A correlation in the repulsive lattice gas on the triangle-centred kagome lattice with two types of bond

The infinite triangle-centred kagome lattice has sites A to E in each cell (x,y). With a bare letter meaning cell 0, the bonds of type 1 are the translates of B–C, B–C(−1,0), B–E, B–E(0,−1), C–E and C–E(1,−1); those of type 2 are the translates of A–B, A–C(−1,0), A–E(0,−1), B–D, C–D and D–E. Each site holds n = 0 or 1 particles. The Boltzmann weight has a factor (2/3)^(nᵢnⱼ) for each bond of type 1, (1/3)^(nᵢnⱼ) for each bond of type 2 and (3/2)^nᵢ for each site. Bound ⟨nᵢnⱼ⟩ on sites B and C(−1,0), averaged over the lattice's symmetries, in any periodic Gibbs state.

Bounds are rounded outwards (lower ones down, upper ones up), and the gaps between them come from the printed numbers.

Averaging over lattice symmetries keeps a state Gibbs. In a Gibbs state any finite set of free sites has Boltzmann probabilities given its boundary (the Dobrushin–Lanford–Ruelle equations), but the boundary's distribution is unknown. So any quantity's average lies between its least and greatest conditional mean, and terms that average to zero by symmetry may be added to it first. The tables give these conditional means, with one boundary state for each distinct row of means, and in each ⟨X⟩ is the wanted average.

Let site 0 = B be free, with the boundary 1 = C, 2 = C(−1,0), 3 = E, 4 = E(0,−1), 5 = A, 6 = D. Take X = (n₀n₁ + n₀n₂ + n₀n₃ + n₀n₄)/4, Y = n₀ and V = (n₁ + n₂ + n₃ + n₄)/4. By symmetry ⟨Y⟩ = ⟨V⟩.
boundary | odds 0:1 | X | Y | V | X + (1/33)(Y − V) | X + (1/5)(Y − V)
000000 | 2:3 | 0 | 3/5 | 0 | 0.018 | 0.120
000001 | 2:1 | 0 | 1/3 | 0 | 0.010 | 0.067
000011 | 6:1 | 0 | 1/7 | 0 | 0.004 | 0.029
000100 | 1:1 | 1/8 | 1/2 | 1/4 | 0.133 | 0.175
000101 | 3:1 | 1/16 | 1/4 | 1/4 | 0.063 | 0.063
000111 | 9:1 | 1/40 | 1/10 | 1/4 | 0.020 | −0.005
001100 | 3:2 | 1/5 | 2/5 | 1/2 | 0.197 | 9/50
001101 | 9:2 | 1/11 | 2/11 | 1/2 | 0.081 | 0.027
001111 | 27:2 | 1/29 | 2/29 | 1/2 | 0.021 | −0.052
011100 | 9:4 | 3/13 | 4/13 | 3/4 | 0.217 | 0.142
011101 | 27:4 | 3/31 | 4/31 | 3/4 | 0.078 | −0.027
011111 | 81:4 | 3/85 | 4/85 | 3/4 | 0.014 | −0.105
111100 | 27:8 | 8/35 | 8/35 | 1 | 0.205 | 0.074
111101 | 81:8 | 8/89 | 8/89 | 1 | 0.062 | −0.092
111111 | 243:8 | 8/251 | 8/251 | 1 | 7/2761 | −0.162
X + (1/33)(Y − V) is least at 111111, so ⟨X⟩ ≥ 7/2761. X + (1/5)(Y − V) is greatest at 001100, so ⟨X⟩ ≤ 9/50.

Let sites 0 = A and 1 = B be free, with the boundary 2 = C(−1,0), 3 = E(0,−1), 4 = C, 5 = E, 6 = D. Take X = (n₁n₂ + n₁n₃)/2, Y = n₁, V = (n₂ + n₃)/2 and W = (n₁n₄ + n₁n₅)/2. By symmetry ⟨Y⟩ = ⟨V⟩ and ⟨X⟩ = ⟨W⟩.
boundary | odds 00:01:10:11 | X | Y | V | W | X + (1/14)(Y − V) − (1/14)(X − W) | X + (8/41)(Y − V) − (3/10)(X − W)
00000 | 4:6:6:3 | 0 | 9/19 | 0 | 0 | 0.034 | 0.092
00001 | 4:2:6:1 | 0 | 3/13 | 0 | 0 | 0.0165 | 0.045
00010 | 2:2:3:1 | 0 | 3/8 | 0 | 3/16 | 0.040 | 0.129
00011 | 6:2:9:1 | 0 | 1/6 | 0 | 1/12 | 0.018 | 0.058
00110 | 6:4:9:2 | 0 | 2/7 | 0 | 2/7 | 0.041 | 0.141
00111 | 18:4:27:2 | 0 | 2/17 | 0 | 2/17 | 0.017 | 0.058
01000 | 6:6:3:1 | 7/32 | 7/16 | 1/2 | 0 | 0.199 | 0.141
01001 | 18:6:9:1 | 7/68 | 7/34 | 1/2 | 0 | 0.075 | 0.015
01010 | 18:12:9:2 | 7/41 | 14/41 | 1/2 | 7/41 | 0.159 | 0.140
01011 | 54:12:27:2 | 7/95 | 14/95 | 1/2 | 7/95 | 0.048 | 0.005
01110 | 54:24:27:4 | 14/109 | 28/109 | 1/2 | 28/109 | 0.120 | 0.120
01111 | 162:24:81:4 | 14/271 | 28/271 | 1/2 | 28/271 | 0.027 | −0.010
11000 | 54:36:9:2 | 38/101 | 38/101 | 1 | 0 | 0.305 | 0.1417
11001 | 162:36:27:2 | 38/227 | 38/227 | 1 | 0 | 0.096 | −0.045
11010 | 162:72:27:4 | 76/265 | 76/265 | 1 | 38/265 | 0.226 | 0.105
11011 | 486:72:81:4 | 76/643 | 76/643 | 1 | 38/643 | 0.051 | −0.072
11110 | 486:144:81:8 | 152/719 | 152/719 | 1 | 152/719 | 0.155 | 0.058
11111 | 1458:144:243:8 | 152/1853 | 152/1853 | 1 | 152/1853 | 61/3706 | −0.097
X + (1/14)(Y − V) − (1/14)(X − W) is least at 11111, so ⟨X⟩ ≥ 61/3706. X + (8/41)(Y − V) − (3/10)(X − W) is greatest at 11000, so ⟨X⟩ ≤ 0.1417.

Let sites 0 = A, 1 = B and 2 = D be free, with the boundary 3 = C(−1,0), 4 = E(0,−1), 5 = C, 6 = E. Take X = (n₁n₃ + n₁n₄ + n₁n₅ + n₁n₆)/4, Y = n₁, V = (n₃ + n₄ + n₅ + n₆)/4 and W = (n₃n₄ + n₅n₆)/2. By symmetry ⟨Y⟩ = ⟨V⟩ and ⟨X⟩ = ⟨W⟩.
boundary | X | Y | V | W | X + (13/56)(Y − V) − (15/166)(X − W) | X + (27/122)(Y − V) − (2/65)(X − W)
0000 | 0 | 27/77 | 0 | 0 | 0.0814 | 0.078
0001 | 7/88 | 7/22 | 1/4 | 0 | 0.088 | 0.092
0011 | 19/143 | 38/143 | 1/2 | 1/2 | 0.112 | 0.09232
0101 | 49/341 | 98/341 | 1/2 | 0 | 0.0814 | 0.092
0111 | 57/319 | 76/319 | 3/4 | 1/2 | 0.089 | 0.075
1111 | 0.1952011 | 0.1952011 | 1 | 1 | 0.081096 | 0.042
X + (13/56)(Y − V) − (15/166)(X − W) is least at 1111, so ⟨X⟩ ≥ 0.0810. X + (27/122)(Y − V) − (2/65)(X − W) is greatest at 0011, so ⟨X⟩ ≤ 0.0924.

Using every such identity gives a linear program for the boundary states' probabilities. Each row below adds one set of free sites, which replaces any that it contains. Gaps are relative to |⟨nᵢnⱼ⟩|, which is 0.0873 at the last row's midpoint.
region added | unknowns | ⟨nᵢnⱼ⟩ ≥ | ⟨nᵢnⱼ⟩ ≤ | gap | time
each single site | 28 | 0.069 | 0.110 | 47% | 0.02 s
A, B | 20 | 0.081 | 0.093 | 14% | 0.01 s
C(−1,0), B | 164 | 0.0859 | 0.0887 | 3.2% | 0.06 s
A, B, D | 151 | 0.0859 | 0.0887 | 3.2% | 0.05 s
C(−1,0), A, B | 79 | 0.0859 | 0.0887 | 3.2% | 0.04 s
A, B, C, A(1,0) | 119 | 0.08700 | 0.08768 | 0.78% | 0.1 s
A, B, C, D, A(1,0) | 20 | 0.08700 | 0.08768 | 0.78% | 0.03 s
A, B, C, E, A(1,0), A(0,1) | 52 | 0.08708 | 0.08768 | 0.69% | 0.07 s
A, B, C, D, E, A(1,0), A(0,1) | 16 | 0.08708 | 0.08768 | 0.69% | 0.03 s
A, B, C, D, E, A(1,0), A(0,1), B(0,1) | 256 | 0.087249 | 0.087275 | 0.030% | 2 s

In row 9, the range is [0.0573, 0.0990] from one region and its own symmetries alone, [0.0870, 0.0878] with identities between single sites and [0.0870, 0.0877] with those between pairs. With the weight (2/3)^(nᵢnⱼ) changed to w^(nᵢnⱼ), row 9 gives [0.0293, 0.0323] at w = 1/3, [0.0527, 0.0547] at w = 1/2, [0.1268, 0.1269] at w = 4/5 and [0.1557, 0.1560] at w = 7/8.